Ten quantum particles joined as a tree with six leaves: bounds from springs

Ten distinguishable particles of mass 1 move in the two-dimensional continuum at zero total momentum. They are bonded along 1–2, 1–3, 2–6, 2–10, 3–4, 3–5, 6–7, 6–8, 6–9, and H = Σpᵢ²/2mᵢ + Σ_bonds v(r), with ħ = 1. Bound the ground-state energy E for v = ln r and v = r⁴.

Bounds are rounded outwards (lower ones down, upper ones up), and the constants in their formulas in the safe direction. Percentages come from the printed numbers.

If the kinetic energy is at least Σap², with each p conjugate to its bond, then E is at least the sum of the lowest levels e(a) of ap² + v. The naive split divides each particle's 1/2m equally among its bonds. Any springs kr²/2 on the bonds give a split that wastes nothing: if their ground state has ⟨r²⟩ = D on a bond, then a = kD²/2 and p = Σₗ⟨rₗ·r⟩pₗ/⟨r²⟩ (optimized Hall–Post). In the tables D, a and e are rounded down in turn, and sums count each bond of a row. For k = 1 the normal modes' z = ω² solve (z − 1)³(z⁶ − 15z⁵ + 83z⁴ − 207z³ + 227z² − 93z + 10) = 0, and are 0.164, 0.553, 1, 1, 1, 1.51, 3.28, 4.20, 5.29, so Σω = ΣD ≈ 11.54.
bonds | naive a | D | a
1–2 | 1/4 + 1/6 = 5/12 | 1.23267 | 0.75973
1–3 | 1/4 + 1/6 = 5/12 | 1.24342 | 0.77304
2–6 | 1/6 + 1/8 = 7/24 | 1.17274 | 0.68765
2–10 | 1/6 + 1/2 = 2/3 | 1.32217 | 0.87406
3–4, 3–5 | 1/6 + 1/2 = 2/3 | 1.32782 | 0.88155
6–7, 6–8, 6–9 | 1/8 + 1/2 = 5/8 | 1.30417 | 0.85042

For v = ln r, scaling gives e(a) ≥ 0.526508 + (ln a)/2. The best springs obey k ∝ 1/D, solved by iteration (0.09 s) and rounded.
bond | naive e | e at k = 1 | tuned k | D | a | e
1–2 | 0.0887 | 0.38911 | 0.93 | 1.28025 | 0.76215 | 0.39070
1–3 | 0.0887 | 0.39779 | 0.91 | 1.30763 | 0.77800 | 0.40099
2–6 | −0.0896 | 0.33927 | 1 | 1.18948 | 0.70743 | 0.35344
2–10 | 0.3237 | 0.45920 | 0.82 | 1.45190 | 0.86428 | 0.45357
3–4 (×2) | 0.3237 | 0.46347 | 0.81 | 1.47204 | 0.87759 | 0.46122
6–7 (×3) | 0.2915 | 0.44549 | 0.84 | 1.41922 | 0.84595 | 0.44286
Summing over bonds gives E ≥ 1.9334 (naive), 3.84878 (k = 1) and 3.84972 (tuned k). Parabolas α + 0.705 kr²/2 that touch v lie above it, so envelope theory gives Σα + Σω ≤ −2.2720 + 10.7219 × √0.705, and E ≤ 6.7306. A Gaussian with variances sD has ⟨H⟩ ≤ 2.6805/s + 4.5 ln s + 1.9644, so E ≤ 4.1331 at s = 0.596. Write it as exp(−ρ²/4s). Any function of this hyperradius ρ sees at most −0.59567∇² + 9 ln ρ − 10.787 in 18 dimensions, the operator that reproduces those terms, so E ≤ 4.0923. On a tree, a product of two-body ground states has no cross terms, so E ≤ 9 e(1) ≤ 4.7386, as e(1) ≤ 0.526509.
Thus 3.84972 ≤ E ≤ 4.0923. Relative to ⟨T⟩ = 4.5, the three splits fall short by 48%, 5.4% and 5.4%, and the envelope misses by 59%. Tuning the springs closes under 1% of the gap left at k = 1.

For v = r⁴, scaling gives e(a) ≥ 2.34482 a^(2/3). The best springs obey k ∝ D, solved by iteration (0.1 s) and rounded.
bond | naive e | e at k = 1 | tuned k | D | a | e
1–2 | 1.308 | 1.95231 | 0.95 | 1.26386 | 0.75873 | 1.95059
1–3 | 1.308 | 1.97504 | 0.96 | 1.26778 | 0.77148 | 1.97238
2–6 | 1.031 | 1.82678 | 0.92 | 1.21513 | 0.67920 | 1.81179
2–10 | 1.789 | 2.14356 | 1 | 1.32518 | 0.87805 | 2.15008
3–4 (×2) | 1.789 | 2.15579 | 1 | 1.32884 | 0.88290 | 2.15799
6–7 (×3) | 1.714 | 2.10474 | 0.99 | 1.31211 | 0.85220 | 2.10767
Summing over bonds gives E ≥ 14.156 (naive), 18.52349 (k = 1) and 18.52383 (tuned k). Parabolas α + 3.04 kr²/2 that touch v lie below it, so envelope theory gives Σα + Σω ≥ −4.974 + 11.415 × √3.04, and E ≥ 14.928. A Gaussian with variances sD has ⟨H⟩ ≤ 2.8539/s + 121.08 s², so E ≤ 18.812 at s = 0.228. Functions of its hyperradius see at most −0.63420∇² + 0.33634 ρ⁴ in 18 dimensions, so E ≤ 18.750. On a tree, a product of two-body ground states has no cross terms, so E ≤ 9 e(1) ≤ 21.104, as e(1) ≤ 2.34483.
Thus 18.52383 ≤ E ≤ 18.750. Relative to the best upper bound, the three splits fall short by 25%, 1.2% and 1.2%, and the envelope misses by 20%. Tuning the springs closes under 1% of the gap left at k = 1.